Ground-state bootstrap of coupled anharmonic modes

On the whole of ℝ², with ħ = 1, H = ½(p_x² + p_y²) + V and
  V = −x² + x⁴ + 0.5y² + 0.25y⁴ − 0.5x²y − 0.25y.
Bound the ground energy E₀ on both sides.

Bounds, including derived ones, are rounded outwards (lower ones down, upper ones up). Widths, growth factors and percentages come from the printed numbers, and keep two significant digits.

The ground state is invariant under x → −x. The partial derivatives of V are
  V_x = 4x³ − xy − 2x
  V_y = y³ − 0.5x² + y − 0.25
Stationarity, ⟨[H, O]⟩ = 0, gives
  O = xp_x: ⟨p_x²⟩ = 4⟨x⁴⟩ − ⟨x²y⟩ − 2⟨x²⟩
  O = yp_y: ⟨p_y²⟩ = ⟨y⁴⟩ − 0.5⟨x²y⟩ + ⟨y²⟩ − 0.25⟨y⟩
  O = p_y: ⟨y³⟩ − 0.5⟨x²⟩ + ⟨y⟩ − 0.25 = 0
So E₀ = ⟨ε⟩, with ε = 3x⁴ + 0.75y⁴ − 1.25x²y − 2x² + y² − 0.375y.

Every state has ⟨O†O⟩ ≥ 0, and the ground state also has ⟨O†[H, O]⟩ ≥ 0, as O cannot lower its energy. For O = ∂_x + W, with a polynomial W, these are ⟨P⟩ ≥ 0 and ⟨N⟩ ≥ 0, where
  P = xV_x + W² − W_x, N = ½V_xx − 2WV_x + 0.5|∇W|², and likewise in the other variables.

From below:
  O = ∂_x + 0.7x: P₁ = 4x⁴ − x²y − 1.51x² − 0.7
  O = ∂_y − 0.1 + 1.2y − 0.4x² + 0.2y²: P₂ = 0.16x⁴ − 0.16x²y² + 1.04y⁴ − 1.46x²y + 0.48y³ + 0.08x² + 2.4y² − 0.89y − 1.19
  ε − 0.5P₁ − 0.5P₂ = 0.92x⁴ + 0.08x²y² + 0.23y⁴ − 0.02x²y − 0.24y³ − 1.285x² − 0.2y² + 0.07y + 0.945
This equals 0.38 + vᵀGv, where the positive pivots of G's Gaussian elimination show that it is a sum of squares:
  v = (y², x², y, 1), G = [0.23, 0.04, −0.12, −0.15; 0.04, 0.92, −0.01, −0.6425; −0.12, −0.01, 0.1, 0.035; −0.15, −0.6425, 0.035, 0.565], pivots ≈ 0.23, 0.91, 0.037, 0.016
Hence E₀ ≥ 0.38.

From above:
  O = ∂_x + 3.1x: N₃ = −24.8x⁴ + 6.2x²y + 18.4x² − 0.5y + 3.805
  O = ∂_y + 1.8y: N₄ = −3.6y⁴ + 1.8x²y − 2.1y² + 0.9y + 2.12
  −ε − 0.13N₃ − 0.29N₄ − 0.07V_y = 0.224x⁴ + 0.294y⁴ − 0.078x²y − 0.07y³ − 0.357x² − 0.391y² + 0.109y − 1.09195
This equals −1.39 + vᵀGv:
  v = (y², x², y, 1), G = [0.294, 0, −0.035, −0.203; 0, 0.224, −0.039, −0.1785; −0.035, −0.039, 0.015, 0.0545; −0.203, −0.1785, 0.0545, 0.29805], pivots ≈ 0.29, 0.22, 0.0040, 0.016
Hence E₀ ≤ 1.39.

Give weight 1 to x and y and weight 2 to each momentum. Both conditions, for all O up to a total weight, and stationarity, for products of two such O, form a semidefinite program in the moments. Its least and greatest ⟨H⟩ bound E₀, and its duals are checked exactly. The width between the bounds is relative to the zero-point energy, E₀ − min V ≈ 1.28.

constraints | free moments | lower | upper | width | seconds
⟨V⟩ with position moments only | 8 | −0.3763 | none | — | 0.02
weight 2, without ⟨O†[H, O]⟩ ≥ 0 | 7 | 0.44 | none | — | 0.02
weight 2 (8 operators) | 10 | 0.44 | 1.34 | 0.70 | 0.04
weight 3 (16 operators) | 20 | 0.8952 | 1.01 | 0.090 | 0.07
weight 4 (30 operators) | 30 | 0.904891 | 0.9087 | 0.0030 | 0.2
weight 5 (50 operators) | 48 | 0.90495608 | 0.904973 | 1.3×10⁻⁵ | 0.5
weight 6 (80 operators) | 65 | 0.90495642 | 0.90495652 | 7.8×10⁻⁸ | 2

Trial states give E₀ ≤ 0.9093 (Hartree product) and E₀ ≤ 0.90495644 (44 oscillator states a variable). The bootstrap's upper bound passes the first at weight 4.

With constraints left out at weight 4, each bound's distance from the opposite end of the best interval, [0.90495642, 0.90495644], grows by the factor in brackets:

restriction | lower | upper
no product of two momenta | 0.90427 (×10) | 0.9095 (×1.2)
⟨O†O⟩ only without momenta | 0.63 (×4200) | 1.06 (×41)
⟨O†[H, O]⟩ ≥ 0 only to weight 3, stationarity kept | 0.8955 (×140) | 1.01 (×28)
no O of weight 4 acts on x | 0.8960 (×140) | 0.997 (×25)
no O of weight 4 acts on y | 0.90431 (×9.9) | 0.9140 (×2.4)

The same constraints bound other means. The further columns are uncertified.

mean of | certified at weight 4 | a loose optimum at weight 2, without ⟨O†[H, O]⟩ ≥ 0 | Hartree product state
y | [0.2224, 0.2236] | 0.27 | 0.22
x² | [0.3974, 0.4018] | 0.70 | 0.40
y² | [0.39838, 0.39886] | 0.46 | 0.40
x²y² | [0.1662, 0.1683] | 0.32 | 0.16
x⁴ | [0.3969, 0.4003] | 0.48 | 0.39
p_x² | [0.6869, 0.6922] | 0.36 | 0.69

The covariance of x² and y² is in [0.0059, 0.0100], so they are correlated. The variance of y is at least 0.348, so the dipole sum rule makes its polarizability at least 4 × 0.348² ≥ 0.484. A Gaussian with variances 0.35 and 0.34, centred at (0, 0.21), gives E₀ ≤ 0.9548, above the best upper bound by 3.9% of the zero-point energy.